A moment bootstrap for the ionic t–V model on the chain at n = 1/3

Spinless fermions move on an infinite one-dimensional lattice with sites A and B in each cell. Each cell's bonds, with the far end's cell offset in brackets, are A–B, B–A(1). Each site has two bonds.

  H = Σ_bonds [−t T_ij + V n_i n_j] + Σ_sites ε n_i,

with T_ij = c†_i c_j + h.c. and n_i = c†_i c_i. Here t = 1 and V = −1; ε = 2 on A; ε = −2 on B. There are n = 1/3 fermions per site, or 2/3 per cell, and e is the ground-state energy per site. Which families of operators raise the lower bound on e most?

Bounds on e are rounded outwards (lower ones down, upper ones up). Gaps and percentages come from the rounded bounds.

For any operators O_a, the matrix ⟨O_a† O_b⟩ is positive semidefinite. The expectation values (moments) of a ground state averaged over the symmetries of H obey this. So the least energy of all symmetric moments that do, and that have the given density, is a lower bound, which a sum of squares certifies. Sites are named by position, so B1 is site B of cell 1. The equations of motion
  [c(A1), H] = −[c(B0) + c(B1)] + 2 c(A1) − [n(B0) + n(B1)] c(A1),
  [c(B0), H] = −[c(A0) + c(A1)] − 2 c(B0) − [n(A0) + n(A1)] c(B0)
suggest which O to try.

Positive density matrices on single bonds, kept throughout, give e ≥ −0.942810. At that optimum the amplitudes g = ⟨c†_i c_j⟩ around site A have Σg² = 2 × 0.236² ≈ 0.111, above Pauli's limit ⟨n⟩(1 − ⟨n⟩) = 0.098 × 0.902 ≈ 0.088. Operators are taken from windows: those of radius 0 to 15, counted in bonds, around the sites A0 B0 A1 B1 A2 B2 A3 B3 hold 8, 10, 12, 14, …, 36 and 38 sites. Taking as O every c_i and c†_i in the largest window gives −0.891716. With windows of radius 0, 1, 2, 3, 5, 8, 12 and 15 this bound is −0.894960, −0.893778, −0.893756, −0.892775, −0.892495, −0.892065, −0.891791 and −0.891716.

Upper bounds come from trial states. Uncorrelated sites, filled at random so as to minimize just the on-site terms, have energy −2/3. A Hartree–Fock state with about equal densities on equivalent sites gives e ≤ −0.882991. Matrix-product states of bond dimension 16, 40 and 100 give e ≤ −0.885053, −0.885081 and −0.885083. A gap is the distance from a lower bound to −0.885083, relative to the energy −2/3 + 0.885083 ≈ 0.218416 gained over the uncorrelated sites.

Each round now tries every remaining family and keeps the best. One-site operators fill the window of radius 7, and the others that of radius 6, which has 19 bonds. Here a pair i, j is a bond; a triple i, j, k is any three connected sites; l is two bonds from i; ñ_i = n_i − ½. Adjoints are included. The 6-site ρ is the density matrix of the sites A0 B0 A1 B1 A2 B2. A ground state also has ⟨[H, O]⟩ = 0, which is tried for number-conserving O of low degree whose equation needs no new moments. Each entry is the rise of the rounded lower bound, in percent of the distance 0.006633 from −0.891716 to the upper bound, and 0 stands for anything under 0.05.
family | new moments at first | round 1 | round 2 | round 3
{n_i, c†_i c_j} | 120 | 0 | 0 | 0
c_i c_j | 27 | 0 | 0 | 0
ñ_i c_j | 196 | 68.3 | 6.3 | 0.8
c†_i c_j c_k | 332 | 0.3 | 7.1 | 1.4
ñ_i ñ_j c_k | 341 | 0 | 13.4 | kept
c_i c_l | 27 | 0 | 0 | 0
ñ_i c_l | 190 | 0 | 7.3 | 0.6
6-site ρ | 363 | 77.0 | kept | kept
⟨[H, O]⟩ = 0 | 0 | no equations | 0.4 | 0
Once 6-site ρ is in, the gain from ñ_i ñ_j c_k grows from 0% to 13.4%. Once 6-site ρ is in, the gain from ñ_i c_l grows from 0% to 7.3%. Most of what ñ_i c_j offered in round 1 is also supplied by 6-site ρ. Most of what ñ_i c_l offered in round 2 is also supplied by ñ_i ñ_j c_k.

In the ladder each row adds to those above it. The last columns are some uncertified means at one optimum. Sums and limits use their unrounded values.
added | moments | largest matrix | seconds for this solve alone | lower bound | gap | n_i on A | n_i on B | T_ij | n_i n_j | Σg² | Pauli's limit
bonds only | 4 | 2 | <0.1 | −0.942810 | 26% | 0.098 | 0.569 | 0.471 | 0.000 | 0.111 | 0.088
c_i | 58 | 38 | <0.1 | −0.891716 | 3.0% | 0.090 | 0.576 | 0.381 | 0.024 | 0.073 | 0.082
6-site ρ | 421 | 38 | 0.3 | −0.886608 | 0.70% | 0.088 | 0.579 | 0.375 | 0.021 | 0.070 | 0.080
ñ_i ñ_j c_k | 706 | 92 | 0.7 | −0.885720 | 0.29% | 0.087 | 0.580 | 0.373 | 0.020 | 0.070 | 0.080
c†_i c_j c_k | 1243 | 146 | 3 | −0.885628 | 0.25% | 0.087 | 0.580 | 0.373 | 0.020 | 0.070 | 0.079

From the bound −0.885628 after round 3, leaving out c_i costs 0.001906; ñ_i ñ_j c_k costs 0.000509; 6-site ρ costs 0.000136; c†_i c_j c_k costs 0.000092.

Result: −0.885628 ≤ e ≤ −0.885083, a gap of 0.25%.